First stop band of a dielectric stack of four layers

An infinite stack of period 1 has thicknesses d = 0.1, 0.1, 0.6 and 0.2 and permittivities ε = 1, 4, 3 and 16. Let ν be the period over the vacuum wavelength, and λ = (2πν)². At normal incidence −(p u′)′ = λ w u, with p = 1 and w = ε. Bound the edges ν₁ and ν₂ of the first gap.

Bounds are rounded outwards (lower ones down, upper ones up). Percentages come from the printed numbers, and those after “at least” are rounded down.

The edges are the two lowest antiperiodic eigenvalues λⱼ = 1/xⱼ, and by Hadamard's theorem the period's transfer matrix has (2 + tr T)/4 = Π(1 − λxⱼ). A layer with r = d/p, m = wd and φ² = λrm multiplies (u, pu′) by [[cos φ, r sin φ/φ], [−λm sin φ/φ, cos φ]]. The running product T is a power series with exact rational coefficients, shown here cut short and rounded:

through layer | r | m | T₁₁ | T₁₂ | T₂₁ | T₂₂
1 | 0.1 | 0.1 | 1 − 0.005λ + 4.1667×10⁻⁶λ² | 0.1 − 0.00016667λ | −0.1λ + 0.00016667λ² | 1 − 0.005λ + 4.1667×10⁻⁶λ²
2 | 0.1 | 0.4 | 1 − 0.035λ + 0.00025417λ² | 0.2 − 0.0033333λ | −0.5λ + 0.0068333λ² | 1 − 0.065λ + 0.00050417λ²
3 | 0.6 | 1.8 | 1 − 0.875λ + 0.12585λ² | 0.8 − 0.25833λ | −2.3λ + 0.66383λ² | 1 − 0.965λ + 0.15500λ²
4 | 0.2 | 3.2 | 1 − 1.655λ + 0.60475λ² | 1 − 0.72867λ | −5.5λ + 4.5412λ² | 1 − 3.845λ + 1.5806λ²

The full, unrounded product has
(2 + tr T)/4 ≈ 1 − 1.375 λ + 0.54633958 λ² − 0.085543194 λ³ + 0.0071424789 λ⁴ − 0.00036971061 λ⁵ + …

The xⱼ are the Green's operator's eigenvalues, all positive, and Newton's identities give its traces sₙ = Σ xⱼⁿ:
s₁ = Σr Σm/4 = 1×5.5/4 = 1.375
s₂ ≈ 1.375 s₁ − 0.54633958 × 2 ≈ 0.79794584
s₃ ≈ 1.375 s₂ − 0.54633958 s₁ + 0.085543194 × 3 ≈ 0.60258819
s₄ ≈ 1.375 s₃ − 0.54633958 s₂ + 0.085543194 s₁ − 0.0071424789 × 4 ≈ 0.48166134
s₅ ≈ 1.375 s₄ − 0.54633958 s₃ + 0.085543194 s₂ − 0.0071424789 s₁ + 0.00036971061 × 5 ≈ 0.39335304

Since x₁ ≤ s₁, ν₁ ≥ 0.135 (Lyapunov, Krein). The ratio sₙ/sₙ₋₁ bounds x₁ from below, being a weighted mean of the xⱼ. Likewise the roots of (s₃ − xs₂)(s₅ − xs₄) = (s₄ − xs₃)² are Ritz values, and bound x₁ and x₂ from below. From these s₂ to s₅, x² − 1.113244x + 0.2370668 ≈ 0, so x₁ ≥ 0.82636 and x₂ ≥ 0.286. Each leaves less of s₅ for the other: x₁⁵ + x₂⁵ ≤ s₅, with x₂ ≤ x₁, gives x₁ ≤ 0.82896 and x₂ ≤ 0.381. The exact traces confirm all four. Without rounding, in terms of ν = 1/(2π√x), and ending at other traces, against a true gap of about 0.10463 (uncertified, from the roots of 2 + tr T):

last trace | ν₁ | ν₂ | share of the gap proved
1 | ≥ 0.135 | ≥ 0.191 | none
2 | [0.168, 0.209] | ≥ 0.200 | none
3 | [0.1731, 0.1832] | ≥ 0.213 | 28.5%
4 | [0.1743, 0.1770] | [0.229, 0.431] | 49.7%
5 | [0.17480, 0.17508] | [0.257, 0.298] | 78.3%
6 | [0.174874, 0.174893] | [0.2742, 0.2822] | 94.9%
7 | [0.1748793, 0.1748806] | [0.2785, 0.2800] | 99.0%
8 | [0.1748796, 0.1748798] | [0.27935, 0.27958] | 99.8%
9 | [0.1748796, 0.1748797] | [0.279482, 0.279521] | 99.97%

Nine traces take 17 ms and forbid 0.1748797 < ν < 0.279482, a band 46% as wide as its central frequency. By their upper bounds, the two edges supply at least 60% and 23% of s₁, and 94% and 5.6% of s₃. The travel time is Σ√(rm) ≈ 0.100 + 0.200 + 1.04 + 0.800, so Bragg's condition gives ν ≈ 0.234, inside the gap.